Raising a 2-RDM bound without knowing the answer: 11 electrons in 8 orbitals of the radical [NH]O with its N–O bond stretched to 1.85 Å

The radical H₂NO (SMILES [NH]O), with its N–O bond stretched from 1.35 to 1.85 Å. Bond lengths in Å: N–H3 1.02. We keep 11 electrons in 8 atom-centred combinations of ROHF/cc-pVDZ orbitals of the doublet, and freeze the other 6. They are 1 = sp(N→H3), 2 = s(H3), 3 = sp(O), 4 = sp(N), 5 = pz(O), 6 = p(N→O), 7 = p(O→N), 8 = pz(N).

H = Σ h_pq E_pq + ½ Σ (pq|rs)(E_pq E_rs − δ_qr E_ps), where E_pq = a_p†a_q + b_p†b_q, and a and b annihilate up and down electrons. Our bounds are for this finite model, defined by these rounded integrals, with h_pq = h_qp, (pq|rs) = (qp|rs) = (rs|pq) and all others zero. Repulsion integrals under 8 were replaced by their mean field. All energies are in millihartree.
h11 = −5205, h22 = −3561, h33 = −5383, h44 = −4928, h55 = −4934, h66 = −5064, h77 = −5222, h88 = −4791, h12 = −417, h13 = −12, h14 = −220, h16 = −139, h17 = −29, h23 = −9, h24 = −172, h26 = −76, h27 = −28, h34 = 6, h36 = 7, h37 = −325, h46 = −288, h47 = 5, h58 = −41, h67 = −37
(11|11) = 960, (11|22) = 533, (11|33) = 264, (11|44) = 627, (11|55) = 265, (11|66) = 716, (11|77) = 304, (11|88) = 711, (22|22) = 784, (22|33) = 220, (22|44) = 353, (22|55) = 213, (22|66) = 401, (22|77) = 231, (22|88) = 409, (33|33) = 896, (33|44) = 245, (33|55) = 731, (33|66) = 302, (33|77) = 732, (33|88) = 259, (44|44) = 782, (44|55) = 258, (44|66) = 653, (44|77) = 293, (44|88) = 651, (55|55) = 775, (55|66) = 310, (55|77) = 714, (55|88) = 267, (66|66) = 759, (66|77) = 365, (66|88) = 650, (77|77) = 830, (77|88) = 301, (88|88) = 707
(12|12) = 19, (14|14) = 41, (16|16) = 72, (18|18) = 75, (24|24) = 13, (35|35) = 112, (37|37) = 103, (46|46) = 94, (48|48) = 102, (57|57) = 45, (67|67) = 9, (68|68) = 41
(11|12) = 11, (11|13) = −10, (11|14) = 54, (11|16) = 8, (11|36) = −16, (11|37) = 37, (11|46) = −13, (11|67) = −18, (22|12) = 39, (22|14) = 33, (22|23) = −10, (22|24) = −51, (22|26) = −13, (22|37) = 23, (22|46) = −18, (33|16) = 23, (33|26) = 10, (33|37) = −13, (33|46) = 35, (33|47) = −19, (33|67) = −19, (44|12) = −25, (44|14) = −32, (44|16) = −39, (44|24) = 44, (44|26) = 14, (44|36) = −17, (44|37) = 29, (44|46) = −9, (44|47) = 9, (44|67) = −16, (55|16) = 20, (55|26) = 10, (55|37) = 12, (55|46) = 39, (55|47) = −16, (55|67) = −13, (66|12) = −12, (66|14) = 13, (66|16) = 23, (66|24) = 21, (66|26) = 13, (66|36) = −16, (66|37) = 46, (66|46) = 48, (66|67) = −8, (77|16) = 26, (77|26) = 12, (77|37) = 49, (77|46) = 51, (77|47) = −17, (77|67) = −10, (88|12) = −8, (88|14) = 25, (88|24) = 18, (88|26) = 8, (88|36) = −15, (88|37) = 34, (88|46) = 12, (88|67) = −13
(12|14) = 8, (14|16) = −8, (14|24) = −13, (14|46) = −28, (16|46) = 36, (18|48) = 49, (18|68) = 12, (24|46) = 8, (26|46) = 8, (35|57) = 20, (37|46) = 8, (46|67) = 9, (48|68) = 18

We want a good lower bound on the energy E of the lowest doublet, and will compare with a trial state only at the end. The variational 2-RDM (two-electron reduced density matrix) lower bound, or bootstrap, is a semidefinite program. Its unknowns are the one- and two-body moments (expectation values), and it minimizes ⟨H⟩ under conditions that the true state meets. The moments that it finds, the minimizer, need not be those of any state. They can be taken real, and averaged over spin rotations and the changes of orbitals' signs that leave H unchanged. For an open shell, averaging over rotations makes the program smaller but the bound weaker. We start with the sum rules ⟨N⟩ = 11, ⟨E_pq N⟩ = 11⟨E_pq⟩ and ⟨S²⟩ = ¾, and with ⟨O†O⟩ ≥ 0 for every O that removes two electrons (the P condition), adds two (Q) or moves one (G). At each step we try further conditions, going on to larger ones, up to a limit, if none gains much. We shortlist them by their results, and from that list keep the cheapest that gains at least nine tenths as much as the best.

For orbital 1, say, α1 = a1†a1, β1 = b1†b1, α1′ = 1 − α1, n1 = E11, m1 = 2 − n1, q1 = n1 − 1, S1 is its spin, and s1 projects on single occupation. Numbers are computed in floating point unless they are called proved. Proved bounds are rounded outwards. Unproved energies and gains can be off by 1 in their last digit, as we round them so that they add up. Working uses the printed numbers, an expectation value given without working uses the unrounded moments, and a 0 may be a small number rounded.

Step 1. P, Q and G give −31788.448. We show a few of the moments, rounded, in units of 10⁻⁴.
moment | meaning | minimizer
q1 | excess electrons in sp(N→H3) | 2191
q2 | excess electrons in s(H3) | −2147
q7 | excess electrons in p(O→N) | 1437
q1q2 | excess electrons in sp(N→H3) times excess electrons in s(H3) | −4220
q6q7 | excess electrons in p(N→O) times excess electrons in p(O→N) | −2557
q1q7 | excess electrons in sp(N→H3) times excess electrons in p(O→N) | 597
S6·S7 | spin correlation of p(N→O) and p(O→N) | −5248
S1·S2 | spin correlation of sp(N→H3) and s(H3) | −4289
S7·S8 | spin correlation of p(O→N) and pz(N) | −1332
E21 | an electron from sp(N→H3) to s(H3) | 9415
E76 | an electron from p(N→O) to p(O→N) | 7975
E21² | a pair from sp(N→H3) to s(H3) | 3601

Erdahl's T1 condition is ⟨O†O + OO†⟩ ≥ 0 for any sum O of products of three annihilators. The three-body terms cancel. T2 is like T1, but for products of a creator followed by two annihilators. The negative eigenvalues of the whole T1 matrix, over spin orbitals, add up to −1827 in those units, with most weight on products of the orbitals 678 (20%), 128 (8%), 124 (6%) and 127 (5%). Those of T2 add up to −10296, led by 6†68 (5%), 8†67 (4%), 6†67 (4%) and 7†67 (2%).

To find the numbered tests, we scan thousands of simple inequalities at the minimizer, and pick a few that it breaks, favouring short ones with a large estimated gain.

(1) X = α8 + β8 − β4′ − α5′ − β5′ takes integer values, so X(X − 1) ≥ 0.
⟨½X(X − 1)⟩ = ⟨β4′ + α5′ + β5′ + β4′α5′ + β4′β5′ − β4′α8 − β4′β8 + α5′β5′ − α5′α8 − β5′α8 − α5′β8 − β5′β8 + α8β8⟩ = 117 + 279 + 279 + 9 + 10 − 80 − 79 + 4 − 274 − 263 − 263 − 274 + 479 = −56, which is impossible.

(2) W = 5 S6·S7 − 3 S6·S8 vanishes unless p(N→O) has an unpaired electron. If only orbital 7 has one too, W ≥ −15/4, and if only 8 has, W ≥ −¾. If both have, W is ½ in the quartet and −4 or 3 in the doublets. So W ≥ −4 s6.
⟨4 s6 + 5 S6·S7 − 3 S6·S8⟩ = 4(7283) + 5(−5248) − 3(1278) = −942, which is impossible.

Braces limit O to some orbitals. Three sets in braces give the orbitals for each of O's three factors. Doublet or quartet limits O to that spin. We can ask that a few orbitals have a positive reduced density matrix, with only the electron numbers and spins that the other orbitals can complete. Its higher moments are new unknowns, shared with any other condition on those orbitals.
A condition's cost is its number of Lagrange multipliers: one for an equation or inequality, and r(r + 1)/2 for each spin block with r rows, which makes 6304 for P, Q and G. Its least eigenvalue is that of its matrix at the current minimizer, in the moments' units, with a row for each distinct product of operators. Its gain is the rise in the bound when we add it and solve again. A density matrix has a row for each allowed state. Higher moments are chosen to make the least eigenvalue as large as possible, even where kept conditions share them.
To search for good orbitals for a type of condition, we estimate the gains of many choices, solve with up to three of the most promising, and list the best. Other candidates may just take the orbitals of a numbered test. In all we solve with 12 conditions, and list 8.
condition | cost | least eigenvalue | gain
T1 on {1,2,4} | 37 | −21 | 0.507
quartet T1 on {1,2,4,6,7} | 55 | −17 | 0.345
density matrix of {6,7,8} | 104 | −22 | 1.536
(1) for every choice of orbitals | 168 | – | 0.101
density matrices of {1,2,4}, {1,2,6} and {6,7,8} | 312 | −22 | 3.482
(2) for every choice of orbitals | 336 | – | 0.316
T2 on {6,7,8} | 423 | −281 | 0.886
T2 on {5,8}†{2,7}{1,2,4,6} | 570 | −201 | 2.021
We keep the density matrices of {1,2,4}, {1,2,6} and {6,7,8}, and the bound rises to −31784.966.

Step 2. From here on we mostly pick moments that have changed a lot, or that a test below depends on.
moment | meaning | last minimizer | minimizer
q1q2 | excess electrons in sp(N→H3) times excess electrons in s(H3) | −4220 | −4241
q2m4 | excess electrons in s(H3) times holes in sp(N) | 10 | 33
S6·S8 | spin correlation of p(N→O) and pz(N) | 1278 | 929
S7·S8 | spin correlation of p(O→N) and pz(N) | −1332 | −1082
E61 | an electron from sp(N→H3) to p(N→O) | 319 | 422

The negative eigenvalues of T1 add up to −1359, led by 124 (10%), 127 (7%), 128 (6%) and 126 (4%). Those of T2 add up to −7642, led by 8†12 (3%), 6†12 (2%), 4†48 (2%) and 2†12 (2%).

(3) This tests the amplitude for moving an electron from sp(N→H3) to p(N→O) with the T1 operators u = a1a2a4 and v = a2a4a6, writing (u,v) for ⟨u†v + vu†⟩.
(u,u) = ⟨α1α2α4 + α1′α2′α4′⟩ = ⟨α4′ + α1α2 − α1α4′ − α2α4′⟩ = 109 + 44 − 76 − 69 = 8
(v,v) = ⟨α2α4α6 + α2′α4′α6′⟩ = ⟨α4′ − α2α4′ + α2α6 − α4′α6⟩ = 109 − 69 + 1712 − 93 = 1659
(u,v) = ⟨a6†a1α2 − a6†a1α4′⟩ = 190 − (−5) = 195
For O = 9u − v, (O,O) = 81(8) + 1659 − 18(195) = −1203, which is impossible.

We solve with 18 conditions, and list 11.
condition | cost | least eigenvalue | gain
T1 on {2}{4}{1,6} | 13 | −15 | 0.247
T2 on {1,2} | 39 | 23 | 0.000
density matrices of {1,2,7} and {1,2,8} | 208 | −3.2 | 0.547
T1 on {1,2,4,6} | 220 | −20 | 0.788
T2 on {5,8}†{2,7}{1,2,4,6} | 570 | −51 | 0.568
T2 on {1,2,4,6,7}†{8}{1,2,4} | 585 | −57 | 1.308
quartet T1 on {1,2,3,4,6,7,8} | 630 | −27 | 0.487
density matrix of {1,2,4,6} | 847 | −1.2 | 2.775
T1 on {1,2,4,6,7} | 875 | −51 | 1.617
T2 on {1,2,4,6,7}†{8}{1,2,4,6,7} | 1600 | −63 | 2.310
quartet T2 on {1,2,4,6,7,8}†{1,4,6,8}{2,4,6,8} | 1830 | −44 | 1.670
We keep the density matrix of {1,2,4,6}, and the bound rises to −31782.191.

Step 3.
moment | meaning | last minimizer | minimizer
m4 | holes in sp(N) | 217 | 174
q8 | excess electrons in pz(N) | 531 | 456
q1q8 | excess electrons in sp(N→H3) times excess electrons in pz(N) | 87 | 54
S1·S8 | spin correlation of sp(N→H3) and pz(N) | 459 | 473
E76 | an electron from p(N→O) to p(O→N) | 8026 | 8057

The negative eigenvalues of T1 add up to −1049, led by 128 (8%), 127 (8%), 678 (6%) and 267 (5%). Those of T2 add up to −5897, led by 8†12 (3%), 6†12 (2%), 1†18 (2%) and 2†28 (2%).

(4) This tests the amplitude for moving an electron from sp(N) to s(H3) with the T1 operators u = a1a2b8, v = b1a2a8, w = a1b4a8 and x = a2b6a8.
(u,u) = ⟨α1α2β8 + α1′α2′β8′⟩ = ⟨1 − α1 − α2 − β8 + α1α2 + α1β8 + α2β8⟩ = 32
(v,v) = ⟨β1α2α8 + β1′α2′α8′⟩ = ⟨1 − β1 − α2 − α8 + β1α2 + β1α8 + α2α8⟩ = 2525
(w,w) = ⟨α1β4α8 + α1′β4′α8′⟩ = ⟨β4′ − α1β4′ + α1α8 − β4′α8⟩ = 3309
(x,x) = ⟨α2β6α8 + α2′β6′α8′⟩ = ⟨1 − α2 − β6 − α8 + α2β6 + α2α8 + β6α8⟩ = 2175
(u,v) = ⟨−a1†b8†b1a8⟩ = 315
(u,w) = ⟨−a2†b8†b4a8⟩ = −133
(u,x) = ⟨a8†b6†b8a1⟩ = −110
(v,w) = ⟨−a2†b1†b4a1⟩ = 71
(v,x) = ⟨b6†b1 − b6†b1α2 − b6†b1α8⟩ = 72
(w,x) = ⟨a2†b6†b4a1⟩ = 89
For O = 18u − 2v + w + x, (O,O) = 324(32) + 4(2525) + 3309 + 2175 − 72(315) + 36(−133) + 36(−110) − 4(71) − 4(72) + 2(89) = −5870, which is impossible.

T2′ extends T2 by letting each of its two squares add its own single annihilators, on any of the same orbitals, to O.
We solve with 15 conditions, and list 10.
condition | cost | least eigenvalue | gain
(4) alone | 1 | – | 0.099
T1 on {8}{1,6}{2,4} | 46 | −33 | 0.155
T1 on {1,2,4,8} | 220 | −36 | 0.264
T2 on {1,2,8} | 423 | −45 | 0.222
T2 on {1,2,4,6}†{8}{1,2,4,6} | 664 | −54 | 0.716
T2 on {1,2,4,6,7}†{8}{1,2,4,6,7} | 1600 | −60 | 1.424
T2 on {1,2,6,8} | 2380 | −52 | 0.461
T1 on {1,2,4,6,7,8} | 2695 | −65 | 1.255
T1 on {1,2,6}{2,6,7,8}{1,3,4,5,6,7,8} | 5554 | −74 | 1.188
T2′ on {1,2,4,6,7,8}†{1,2}{1,6,7,8} | 6156 | −55 | 1.810
We keep T2′ on {1,2,4,6,7,8}†{1,2}{1,6,7,8}, and the bound rises to −31780.381.

Step 4.
moment | meaning | last minimizer | minimizer
S1·S2 | spin correlation of sp(N→H3) and s(H3) | −4213 | −4165
S1·S8 | spin correlation of sp(N→H3) and pz(N) | 473 | 317
S2·S8 | spin correlation of s(H3) and pz(N) | −475 | −326
E14 | an electron from sp(N) to sp(N→H3) | 92 | 87
E21 | an electron from sp(N→H3) to s(H3) | 9415 | 9437

The negative eigenvalues of T2 add up to −2910, led by 4†48 (4%), 8†67 (3%), 7†67 (2%) and 6†88 (2%).

We solve with 5 conditions, and list 3.
condition | cost | least eigenvalue | gain
density matrices of {1,2,4,8} and {4,6,7,8} | 1694 | −0.84 | 1.000
T2 on {1,2,4,8} | 2380 | −8.4 | 0.036
T2 on {4,6,7,8}†{2,7,8}{1,2,4,6,7,8} | 7062 | −26 | 0.150
We keep the density matrices of {1,2,4,8} and {4,6,7,8}, and the bound rises to −31779.381.

Step 5.
moment | meaning | last minimizer | minimizer
S1·S8 | spin correlation of sp(N→H3) and pz(N) | 317 | 342
S2·S5 | spin correlation of s(H3) and pz(O) | −19 | 1
S2·S8 | spin correlation of s(H3) and pz(N) | −326 | −359
E72 | an electron from s(H3) to p(O→N) | −409 | −378
E76 | an electron from p(N→O) to p(O→N) | 8060 | 8077

The negative eigenvalues of T1 add up to −516, led by 788 (8%), 678 (8%), 667 (7%) and 688 (7%). Those of T2 add up to −2406, led by 8†67 (4%), 7†67 (3%), 6†88 (3%) and 6†68 (3%).

condition | cost | least eigenvalue | gain
quartet T1 | 1596 | 5.0 | 0.000
T2 on {4,6,7,8}†{2,7,8}{1,2,4,6,7,8} | 7062 | −42 | 0.083
T2 on {2,5,6,7,8} | 9150 | −75 | 0.186
T2 on {1,2,4,5,6,7,8}†{7,8}{1,2,4,6,8} | 10927 | −32 | 0.441
all of T1 | 15792 | −66 | 0.631
T2 on {1,2,5,6,7,8}†{1,2,4,6,8}{1,2,4,7,8} | 25005 | −56 | 0.450
T2 on {1,2,4,6,7,8} | 27531 | −55 | 0.913
We keep T2 on {1,2,4,6,7,8}, and the bound rises to −31778.468.

We stop here, as the conditions' gains have become small next to their total so far.

How much is still missing? The bound has risen by 9.980, while the sum of T2's negative eigenvalues, in units of 10⁻³, has gone from −1030 to −122. But that sum can't see what T2 itself misses, so a small one doesn't mean a small gap. To know, we need an upper bound.
A configuration lists the number of electrons in each orbital. The upper bound comes from a trial state, here the lowest doublet eigenvector, at −31774.885. Its main configurations, with their weights rounded down, are 11222111 40.5%, 20222111 22.7%, 11222021 8.5%, 02222111 7.8%, 20222021 6.5%, 11222201 3.9%. So the gap was 13.563 and is now 3.583, with 74% of it closed.

These five additions cost 36540. Leaving out each addition in turn would lose 0.000, 0.766, 0.120, 0.449 and 0.913. So the density matrices of {1,2,4}, {1,2,6} and {6,7,8} could now be dropped. For comparison, P, Q and G would leave 7.940 with all of T1 at a cost of 15792, or 0.478 with all of T2′ at a cost of 164856.

For the member of the multiplet with Sz = S, which S₊ annihilates, instead of the average over rotations, P, Q and G alone would cost 18200 and leave an energy gap of 7.045.

For the conditions that we kept, the Lagrange multipliers write H as a constant plus terms with nonnegative expectation values (a sum-of-squares certificate, too long to print). Rounding them and the trial state, checking in exact arithmetic and rounding the result outwards proves −31778.469 ≤ E ≤ −31774.884.
Evaluating the certificate in the trial state shows where the remaining gap is, rounded so as to add up: 0.068 in P, 0.374 in Q, 1.118 in G, 0.024 in the density matrices of {1,2,4}, {1,2,6} and {6,7,8}, 0.205 in the density matrix of {1,2,4,6}, 0.243 in T2′ on {1,2,4,6,7,8}†{1,2}{1,6,7,8}, 0.459 in the density matrices of {1,2,4,8} and {4,6,7,8} and 1.092 in T2 on {1,2,4,6,7,8}.